Sturmian bounds for H₆⁵⁺ as a piece of the simple cubic lattice

Nuclei 1–6, each of charge 1, are fixed at (0,0,1), (0,1,1), (1,1,0), (1,1,1), (1,2,1) and (2,1,1), in units of 2.5. An electron in ℝ³, at distances r₁, …, r₆ from them, has H = −½Δ − 1/r₁ − … − 1/r₆ in atomic units. We enclose its ground energy E.

Bounds are rounded outwards (lower ones down, upper ones up), and the ratios Mv/v up for E's lower bound and down for its upper one. Gaps and percentages of −E come from the printed bounds.

The point group is C₁, and no two sites are equivalent. The table gives the distances Rᵢⱼ, the potential of the other charges Zⱼ, and ⟨H⟩ (rounded up) in each nucleus's own 1s orbital. Distances, overlaps and matrices are shown rounded, but used unrounded.
site | to 1 | to 2 | to 3 | to 4 | to 5 | to 6 | Σ Zⱼ/Rᵢⱼ | 1s energy
1 | 0 | 2.5 | 4.33 | 3.54 | 5.59 | 5.59 | 1.27 | −1.76
2 | 2.5 | 0 | 3.54 | 2.5 | 3.54 | 5 | 1.57 | −2.04
3 | 4.33 | 3.54 | 0 | 2.5 | 3.54 | 3.54 | 1.48 | −1.96
4 | 3.54 | 2.5 | 2.5 | 0 | 2.5 | 2.5 | 1.88 | −2.34
5 | 5.59 | 3.54 | 3.54 | 2.5 | 0 | 3.54 | 1.43 | −1.91
6 | 5.59 | 5 | 3.54 | 2.5 | 3.54 | 0 | 1.34 | −1.83
Site 4 gives E ≤ −2.34, and merging all 6 units of charge gives E ≥ −18.

In the inner product of −½Δ + k²/2, k/rᵢ = Σₙ Pᵢₙ/n, where Pᵢₙ projects on the n² Sturmians of shell n about site i (hydrogen orbitals, all with exponent k). So H ≥ −k²/2 exactly when K = Σ ZᵢPᵢₙ/n is at most k (Birman–Schwinger). Past shell N, replacing 1/n by 1/(N+1) raises K and gives a lower bound on E, while replacing it by 0 gives an upper bound. As Σₙ Pᵢₙ = 1, either leaves a finite matrix.

For N = 1, K ≤ 3 + ½Σ ZᵢPᵢ₁, and that sum's nonzero eigenvalues are those of Mᵢⱼ = S(Rᵢⱼ)Zⱼ, with the overlap S(R) = (1+kR)e^(−kR). For a positive v, the top one lies between the least and greatest (Mv)ᵢ/vᵢ (Collatz–Wielandt). At k = 3.55, S(2.5) = 0.0014 and the rest are under 0.0005. With v = 1 the greatest ratio is 1.006. So K ≤ 3 + 1.006/2 ≤ 3.55, and E ≥ −6.30125.
For the upper bound, K ≥ Σ ZᵢPᵢ₁. At k = 1.35, S(2.5) = 0.150, S(3.54) = 0.049, S(4.33) = 0.020, S(5) = 0.0091 and S(5.59) = 0.0045. Here are M and a v:
M | 1 | 2 | 3 | 4 | 5 | 6 | v | Mv/v
1 | 1 | 0.150 | 0.020 | 0.049 | 0.005 | 0.005 | 3 | 1.401
2 | 0.150 | 1 | 0.049 | 0.150 | 0.049 | 0.009 | 5 | 1.384
3 | 0.020 | 0.049 | 1 | 0.150 | 0.049 | 0.049 | 4 | 1.435
4 | 0.049 | 0.150 | 0.150 | 1 | 0.150 | 0.150 | 7 | 1.384
5 | 0.005 | 0.049 | 0.049 | 0.150 | 1 | 0.049 | 4 | 1.424
6 | 0.005 | 0.009 | 0.049 | 0.150 | 0.049 | 1 | 4 | 1.374
So K reaches 1.374 ≥ 1.35, and E ≤ −0.91125.

More shells, with k tuned, give these bounds in interval arithmetic.
N | functions | tail 6/(N+1) | lower | upper | gap/(−E) | time
1 | 6 | 3 | −6.14 | −0.94 | 215% | 30 ms
2 | 30 | 2 | −3.61 | −1.36 | 93% | 30 ms
3 | 84 | 3/2 | −2.75 | −1.80 | 39% | 30 ms
4 | 180 | 6/5 | −2.53 | −2.13 | 17% | 60 ms
6 | 546 | 6/7 | −2.448 | −2.386 | 2.6% | 0.2 s
8 | 1224 | 2/3 | −2.435 | −2.412 | 0.95% | 1.3 s
9 | 1710 | 3/5 | −2.433 | −2.416 | 0.70% | 2.7 s
From N = 6 to 9 the gap falls like N^−3.2. The upper bound passes site 4's −2.34 by N = 6. An uncertified Ritz calculation in 294 Gaussians gives −2.426.

A cut only misprices the weight beyond it. Here, uncertified, are the N = 9 trial state's weights ⟨Pᵢₙ⟩ in percent, the Gaussians' ⟨1/rᵢ⟩ = −∂E/∂Zᵢ, and the same derivative of the N = 2 lower bound.
site | n=1 | 2 | 3 | 4 | 5 | 6 | 7 | n>7 | ⟨1/rᵢ⟩ | at N=2
1 | 0.6 | 2.4 | 9.4 | 22.3 | 30.0 | 21.8 | 7.8 | 5.7 | 0.291 | 0.934
2 | 6.9 | 14.3 | 26.9 | 30.6 | 15.4 | 2.7 | 0.9 | 2.3 | 0.465 | 1.16
3 | 5.7 | 14.4 | 29.9 | 32.8 | 12.5 | 1.1 | 1.3 | 2.3 | 0.457 | 1.06
4 | 47.4 | 34.3 | 13.2 | 3.0 | 1.2 | 0.3 | 0.2 | 0.4 | 0.953 | 1.66
5 | 4.1 | 11.9 | 28.0 | 34.5 | 15.9 | 1.9 | 1.2 | 2.5 | 0.428 | 1.06
6 | 2.1 | 7.7 | 22.2 | 34.0 | 22.9 | 6.1 | 1.5 | 3.5 | 0.375 | 1.03
So ⟨−½Δ⟩ ≈ −2.426 + 0.291 + 0.465 + 0.457 + 0.953 + 0.428 + 0.375 ≈ 0.54. Cutting only some sites from 6 shells to 2 drops the lower bound from −2.448 to −2.647 for {1} (8.2% of −E), −2.589 for {6} (5.8%), −2.560 for {5} (4.6%), −2.557 for {2} (4.5%), −2.550 for {3} (4.2%) and −2.466 for {4} (0.75%).

Changing the charge of {4}, at N = 6:
charge | E
0.25 | [−1.920, −1.858]
0.5 | [−2.062, −2.008]
0.75 | [−2.231, −2.181]
1 | [−2.448, −2.386]
1.25 | [−2.74, −2.62]
1.5 | [−3.11, −2.91]
E is concave in it, with slope −⟨1/r₄⟩. So the chords from 1 to 0.5 and 1.25 prove 0.64 ≤ ⟨1/r₄⟩ ≤ 1.42.